Valence bonds for a Heisenberg magnet on a graph of five sites and five bonds

Site i has spin sᵢ and spin vector Sᵢ (ħ = 1). Enclose the lowest level E₀ of total spin 1/2, for
  (a) H = 3S₁·S₂ + S₁·S₃ + S₂·S₃ + 2S₃·S₄ + S₄·S₅, with all spins 1/2
  (b) H = −S₁·S₂ + 3S₁·S₃ + 3S₂·S₃ + 3S₃·S₄ + 3S₄·S₅, with all spins 1/2
  (c) H = S₁·S₂ + 4S₁·S₃ + 4S₂·S₃ + 4S₃·S₄ + 2S₄·S₅, with all spins 1/2

Bounds, including those on percentages, are rounded outwards (lower ones down, upper ones up). Percentages come from the rounded numbers as printed.

(a) Let (i j) be the singlet ↑ᵢ↓ⱼ − ↓ᵢ↑ⱼ, and let the unpaired spin point up. A basis is a = (1 2)(3 4), b = (2 3)(4 5), c = (1 2)(4 5), d = (1 4)(2 3), e = (2 5)(3 4). The operator Tᵢⱼ = ½ − 2Sᵢ·Sⱼ is 1 minus the swap, and crossed bonds reduce by (1 3)(2 4) = (1 2)(3 4) + (1 4)(2 3) and (1 3)↑₂ = (1 2)↑₃ + (2 3)↑₁. It turns a, b, c, d, e into
  T₁₂: 2a, −c, 2c, −a, −a
  T₁₃: a + d, b + c, b + c, a + d, −a − b − c − d
  T₂₃: −d, 2b, −b, 2d, −b
  T₃₄: 2a, −e, −a, −a, 2e
  T₄₅: −c, 2b, 2c, −b, −b
Here H = 2 + K/2 with K = −3T₁₂ − T₁₃ − T₂₃ − 2T₃₄ − T₄₅, and
  Ka = −11a + c
  Kb = −5b + 2c + 2e
  Kc = 2a − 9c
  Kd = 4a + b − 3d
  Ke = 4a + 3b + c + d − 4e

The characteristic polynomial is x⁵ + 32x⁴ + 378x³ + 2024x² + 4777x + 3880 = (x² + 20x + 97)(x³ + 12x² + 41x + 40). At x = −7 − u, x³ + 12x² + 41x + 40 is −(u³ + 9u² + 20u + 2), which has no zero for u ≥ 0. The lowest root is −10 − √3 ≈ −11.7321. Hence E₀ = −3 − √3/2 ≈ −3.8660. The best single pairing, (1 2)(3 4), has −15/4, so resonance supplies about 3.0% of E₀.

(b) Here H = 11/4 + K/2 with K = T₁₂ − 3T₁₃ − 3T₂₃ − 3T₃₄ − 3T₄₅, and
  Ka = −7a + 3c
  Kb = −15b − 4c + 3e
  Kc = 3a − 7c
  Kd = −a + 3b − 9d
  Ke = 2a + 9b + 3c + 3d − 6e

The characteristic polynomial is x⁵ + 44x⁴ + 712x³ + 5268x² + 17640x + 21600 = (x + 4)(x + 10)(x³ + 30x² + 252x + 540). At x = −17.13 − u, x³ + 30x² + 252x + 540 is −(u³ + 21.39u² + 104.5107u + 0.227…), and at x = −17.12 it has the other sign, about 0.82. The factor x + 10 vanishes at −10 and x + 4 vanishes at −4. So the lowest root lies between −17.13 and −17.12. Hence −5.815 ≤ E₀ ≤ −5.81. The best single pairing, (1 3)(4 5), has −9/2, so resonance supplies between 22% and 23% of E₀.

(c) Here H = 15/4 + K/2 with K = −T₁₂ − 4T₁₃ − 4T₂₃ − 4T₃₄ − 2T₄₅, and
  Ka = −14a + 2c
  Kb = −16b − 3c + 4e
  Kc = 4a − 10c
  Kd = a + 2b − 12d
  Ke = 5a + 10b + 4c + 4d − 8e

The characteristic polynomial is x⁵ + 60x⁴ + 1372x³ + 14800x² + 74208x + 135168 = (x² + 24x + 132)(x³ + 36x² + 376x + 1024). At x = −19.18 − u, x³ + 36x² + 376x + 1024 is −(u³ + 21.54u² + 98.6572u + 0.0662…), and at x = −19.17 it is about 0.92. The factor x² + 24x + 132 first vanishes at −12 − 2√3 ≈ −15.46. So the lowest root lies between −19.18 and −19.17. Hence −5.84 ≤ E₀ ≤ −5.835. The best single pairing, (2 3)(4 5), has −9/2, so resonance supplies between 22% and 23% of E₀.